Exactly solvable pieces for the spin-1/2 Heisenberg model on a bond-depleted body-centred cubic lattice, J = (1, 1, 1, 1)

Spins 1/2 sit on an infinite body-centred cubic lattice with 1/3 of its bonds removed. Its 3D cell has six sites (A1, A2, B1 to B4), and B2(0,−1,−1) is B2 shifted by (0,−1,−1) cells. Each cell's 16 bonds form four symmetry classes:
class 1, J₁ = 1: A1–B1, A1–B4, A2–B2, A2–B3 (making three-site paths)
class 2, J₂ = 1: B1–B2(0,−1,−1), B3–B4(−1,1,−1) (making dimers)
class 3, J₃ = 1: B1–B2(0,0,−1), B3–B4(−1,0,−1) (making dimers)
class 4, J₄ = 1: A1–B2, A1–B2(1,0,0), A1–B3, A1–B3(1,0,0), A2–B1, A2–B1(−1,0,0), A2–B4, A2–B4(−1,0,0) (making one-dimensional strands)
H = Σ J Sᵢ·Sⱼ counts each bond once, with ħ = 1. Bound the ground-state energy per site, e.

Decimal bounds are rounded outwards (lower ones down, upper ones up). Gaps and percentages come from the printed numbers.

Let cₖ be the mean of ⟨S·S⟩ over class k. The classes have 2/3, 1/3, 1/3 and 4/3 bonds per site, so e = (2/3)c₁ + (1/3)c₂ + (1/3)c₃ + (4/3)c₄. An operator inequality on a small piece, averaged over its symmetry copies, constrains c₁, c₂, c₃ and c₄ in any state. Minimizing e under such constraints gives a lower bound. A piece's sites are numbered as listed, and a sum of spins shares its letter with its quantum number.

Single bonds allow −3/4 ≤ c₁, c₂, c₃, c₄ ≤ 1/4, so e ≥ −2, with the optimum c = (−3/4, −3/4, −3/4, −3/4).

Stars.
(a) On the five-arm star {B1, A1, A2, A2(1,0,0), B2(0,0,−1), B2(0,−1,−1)}, K = S₂+…+S₆ and T = S₁+K give S₁·K = (1/2)T(T+1) − (1/2)K(K+1) − 3/8, with minimum −7/4 at (K, T) = (5/2, 2) (next −5/4 at (3/2, 1), then −3/4 at (1/2, 0)). Its bonds 1–2 (class 1), 1–6 (class 2), 1–5 (class 3) and 1–3, 1–4 (class 4) give c₁ + c₂ + c₃ + 2c₄ ≥ −7/4, which the last optimum's −15/4 violates.
(b) On the six-arm star {A1, B1, B2, B3, B4, B2(1,0,0), B3(1,0,0)}, K = S₂+…+S₇ and T = S₁+K give S₁·K = (1/2)T(T+1) − (1/2)K(K+1) − 3/8, with minimum −2 at (K, T) = (3, 5/2) (next −3/2 at (2, 3/2), then −1 at (1, 1/2)). Its bonds 1–2, 1–5 (class 1) and 1–3, 1–4, 1–6, 1–7 (class 4) give 2c₁ + 4c₄ ≥ −2, which the last optimum's −9/2 violates.
By (a) and (b), e = (1/3)(c₁ + c₂ + c₃ + 2c₄) + (1/6)(2c₁ + 4c₄) ≥ −7/12 − 1/3 = −11/12, now at c = (−1/4, −1/2, −1/4, −3/8).

Complete multipartite pieces.
(c) On the complete bipartite graph of 2 + 3 sites {B1, B4, A1, A2, A2(1,0,0)}, K = S₁+S₂, L = S₃+S₄+S₅ and T = K+L give K·L = (1/2)T(T+1) − (1/2)L(L+1) − (1/2)K(K+1), with minimum −5/2 at (K, L, T) = (1, 3/2, 1/2) (next −1 at (1, 1/2, 1/2) and (1, 3/2, 3/2)). Its bonds 1–3, 2–3 (class 1) and 1–4, 1–5, 2–4, 2–5 (class 4) give 2c₁ + 4c₄ ≥ −5/2, which the last optimum's −2 satisfies.
They gain nothing, as c = (−1/4, −1/2, −1/4, −3/8) still satisfies all 3 inequalities kept for these pieces. The others are 4c₄ ≥ −2, from equal weights on the square {A1, A1(1,0,0), B2(1,0,0), B3(1,0,0)} (opposite corners first); and 4c₁ + 4c₄ ≥ −3, from equal weights on the complete bipartite graph of 2 + 4 sites {A1, A2, B1, B2, B3, B4}.

Trial states give upper bounds.
Put B1, B2, B3 and B4 down and A1 and A2 up, reversing with each step along the third axis. Then 4 of 4, 2 of 2, 2 of 2 and 8 of 8 bonds are antiparallel, so c = (−1/4, −1/4, −1/4, −1/4) and e ≤ −2/3 < −0.6666.
On each antiparallel bond, with i up and j down, now apply exp(−2iθ SˣᵢSʸⱼ), and write s = sin θ, u = cos θ. These gates commute, and a partner of spin S shortens a site's mean spin by u^(2S). Summing 2S over a site's partners gives m = 6 (A1, A2) and 5 (B1, B2, B3, B4). With g = uᵐ⁻¹, a gated bond's ⟨S·S⟩ is multiplied by gᵢgⱼ + s(gᵢ + gⱼ):
  c₁ = −(1/4)u⁹ − (1/4)su⁴ − (1/4)su⁵
  c₂ = −(1/4)u⁸ − (1/2)su⁴
  c₃ = −(1/4)u⁸ − (1/2)su⁴
  c₄ = −(1/4)u⁹ − (1/4)su⁴ − (1/4)su⁵
At s = 0.2, c ≈ (−0.29928, −0.30450, −0.30450, −0.29928) and e ≤ −0.8015.

Each row keeps the pieces above it, except in the last column. Gaps run from the exact fractions above to the −0.8015 of the gated state, relative to its magnitude.
pieces added | inequalities kept for these pieces (the strongest for each left side) | e ≥ | gap | e ≥ from these and single bonds
single bonds | 8 | −2.0000 | 150% | −2.0000
stars | 22 | −0.9167 | 14% | −0.9167
complete multipartite pieces | 3 | −0.9167 | 14% | −1.3334
The last column also rests on:
  for complete multipartite pieces, e = (1/3)c₂ + (1/3)c₃ + (1/3)(2c₁ + 4c₄) ≥ −1/4 − 1/4 − 5/6 = −4/3
Of the inequalities kept in all rows together, 20 aren't printed above, as no bound in the table needs them.

So −0.9167 ≤ e ≤ −0.8015. The gated state leaves slack 0.2432 in (a) and 0.2043 in (b). Multiplied by 1/3 and 1/6, that is 70% and 30% of the gap of 0.1152. With e ≤ −0.8015, single bonds and the lettered inequalities force −0.625 ≤ c₄ ≤ 0.048.

Varying J₄ alone also uses:
  2c₁ ≥ −1, from equal weights on the two-arm star {A1, B1, B4}
  c₁ + c₂ + c₃ ≥ −5/4, from equal weights on the three-arm star {B1, A1, B2(0,0,−1), B2(0,−1,−1)}
  4c₄ ≥ −3/2, from equal weights on the four-arm star {A1, B2, B3, B2(1,0,0), B3(1,0,0)}
The bound is then a broken line:
J₄ | optimal c | e ≥
0 to 1 | (−1/2, −1/2, −1/4, −1/4) | −7/12 − (1/3)J₄
1 to 2 | (−1/4, −1/2, −1/4, −3/8) | −5/12 − (1/2)J₄